Confining the equilibrium size of ¹A₁′ in two electrons on five charges 1/2 (trigonal bipyramid)

Two electrons move in the continuum around fixed point charges: X(1) and X(2) are the poles of a trigonal bipyramid with every edge R, and X(3), X(4) and X(5) go round its equator. In atomic units Ĥ = h₁ + h₂ + 1/r₁₂ + C/R, with h = −∇²/2 − (1/2)/r_X(1) − (1/2)/r_X(2) − (1/2)/r_X(3) − (1/2)/r_X(4) − (1/2)/r_X(5). Here C/R is the centres' exact repulsion, so C is 9·(1/4)/1 + (1/4)/1.633 ≈ 2.403. The point group is D3h, with X(1) at (0, 0, 0.82)R and X(3) at (0.58, 0, 0)R and the others placed by symmetry. E(R) is the lowest level in ¹A₁′ (totally symmetric). Where is its minimum, with the shape held fixed?

Bounds are rounded outwards (lower ones down, upper ones up), C is rounded down in the bound for small R, and each chord's constant term comes from its rounded slope. Gaps and percentages come from the printed numbers, and the gaps are rounded up.

At each size, h is replaced by certified lower bounds on its levels, and 1/r₁₂ by the smaller (Q r₁₂ Q)⁻¹ on a set Q of orbital pairs. That is Bazley's lower bound on E, and it also gives a ρ below the next level. A normalized ψ of K correlated Gaussians gives the upper bound λ, with residual r = (Ĥ − λ)ψ. For a shift c that makes Ĥ + c positive, (Ĥ − E)(Ĥ − ρ)/(Ĥ + c) ≥ 0. This weighted form of Temple's inequality puts E within the gap μ(ρ + c)/(ρ − λ) of λ, for a certified μ ≥ ⟨r|(Ĥ + c)⁻¹|r⟩, rounded up far enough to cover the rounding of λ. An uncertified scan with a small basis locates the well and guides the choice of sizes. At R = 2.05, where ρ = −0.262 and c = 1.938:

K | λ | weighted gap
8 | −0.6352 | 0.00312·1.676/0.3732 ≤ 0.0141
16 | −0.63628 | 0.000610·1.676/0.37428 ≤ 0.00274
32 | −0.636472 | 7.28×10⁻⁵·1.676/0.374472 ≤ 0.000326
64 | −0.6364961 | 7.81×10⁻⁶·1.676/0.3744961 ≤ 0.0000350
128 | −0.63649857 | 9.53×10⁻⁷·1.676/0.37449857 ≤ 0.00000427

The well's lowest upper bound is U = −0.63649857, at R = 2.05. Other sizes, each with its own c, can do with fewer Gaussians where they lie well above that:

R | Bazley | ρ | K | λ | weighted gap | best lower bound L | seconds
1.2 | −0.5099 | 0.158 | 16 | −0.48531 | 0.000447·2.856/0.64331 ≤ 0.00199 | −0.48730 | 8.4
1.83 | −0.6467 | −0.219 | 32 | −0.631266 | 6.98×10⁻⁵·1.818/0.412266 ≤ 0.000308 | −0.631574 | 13
2.01 | −0.6496 | −0.254 | 128 | −0.63633557 | 9.97×10⁻⁷·1.701/0.38233557 ≤ 0.00000444 | −0.63634001 | 99
2.043 | −0.6491 | −0.261 | 128 | −0.63649096 | 1.08×10⁻⁶·1.673/0.37549096 ≤ 0.00000482 | −0.63649578 | 93
2.05 | −0.6516 | −0.262 | 128 | −0.63649857 | 9.53×10⁻⁷·1.676/0.37449857 ≤ 0.00000427 | −0.63650284 | 94
2.063 | −0.6516 | −0.266 | 128 | −0.63649005 | 9.46×10⁻⁷·1.66/0.37049005 ≤ 0.00000424 | −0.63649429 | 100
2.1 | −0.6508 | −0.272 | 128 | −0.63631240 | 9.16×10⁻⁷·1.634/0.36431240 ≤ 0.00000411 | −0.63631651 | 94
2.3 | −0.6482 | −0.305 | 32 | −0.632098 | 7.66×10⁻⁵·1.521/0.327098 ≤ 0.000357 | −0.632455 | 10
3.6 | −0.5641 | −0.360 | 8 | −0.5570 | 0.00279·1.063/0.1970 ≤ 0.0151 | −0.5641 | 5.0
7.5 | −0.3887 | −0.340 | 8 | −0.3859 | 0.00424·0.72/0.0459 ≤ 0.0666 | −0.3887 | 5.0
16 | −0.2902 | −0.290 | 8 | −0.2885 | no bound | −0.2902 | 12

Scaling lengths by R turns R²Ĥ into a kinetic energy plus R times a fixed potential, so R²E is concave and lies above its chords. Between sizes a and b, R²(E − U) is therefore at least its own chord less |U|(R − a)(b − R). Give each size with L > U the reach w = R√((L − U)/|U|), rounded down. By Cauchy–Schwarz, E stays above U between two sizes whose reaches add up to more than the step between them:

R | L − U | w | w + next w, against the step
1.2 | 0.14919857 | 0.58 | 0.74 > 0.63
1.83 | 0.00492457 | 0.16 | 0.1917 > 0.18
2.01 | 0.00015856 | 0.0317 | 0.03597 > 0.033
2.043 | 0.00000279 | 0.00427 | —
2.05 | −0.00000427 | no reach | —
2.063 | 0.00000428 | 0.00534 | 0.04084 > 0.037
2.1 | 0.00018206 | 0.0355 | 0.2185 > 0.2
2.3 | 0.00404357 | 0.183 | 1.393 > 1.3
3.6 | 0.07239857 | 1.21 | 5.88 > 3.9
7.5 | 0.24779857 | 4.67 | 16.47 > 8.5
16 | 0.34629857 | 11.8 | —

For small R, uniting the centres and dropping the electrons' repulsion (1s², charge 5/2) gives E ≥ −6.25 + 2.403/R, which is at least −0.25 up to R = 0.4. Its reach there is 0.311, and 0.891 > 0.8 joins it to R = 1.2. For large R, the lowest level of h is above −0.2531 at R = 16 and never falls on stretching (Lieb and Simon), so from there on E ≥ −0.5062 > U. Over all R, then, E is lowest between R = 2.043 and 2.063 (±0.49%). The chords there, rounded down to R²E ≥ 2.67439910 − 2.60941575R and 2.68612780 − 2.61513707R, keep E above −0.6365029 and −0.6365057, so that minimum is in [−0.6365057, −0.63649857]. The minimum is between 0.38649857 and 0.3865057 below separated centres with one 1s electron on a charge 1/2 and one 1s electron on another charge 1/2 (−1/8 − 1/8 = −0.25), a depth known to ±0.00092%. Other ways of breaking up, or of changing shape, may lie lower. Bazley's bounds alone first exceed U at R = 1.2 and 3.6, going outwards.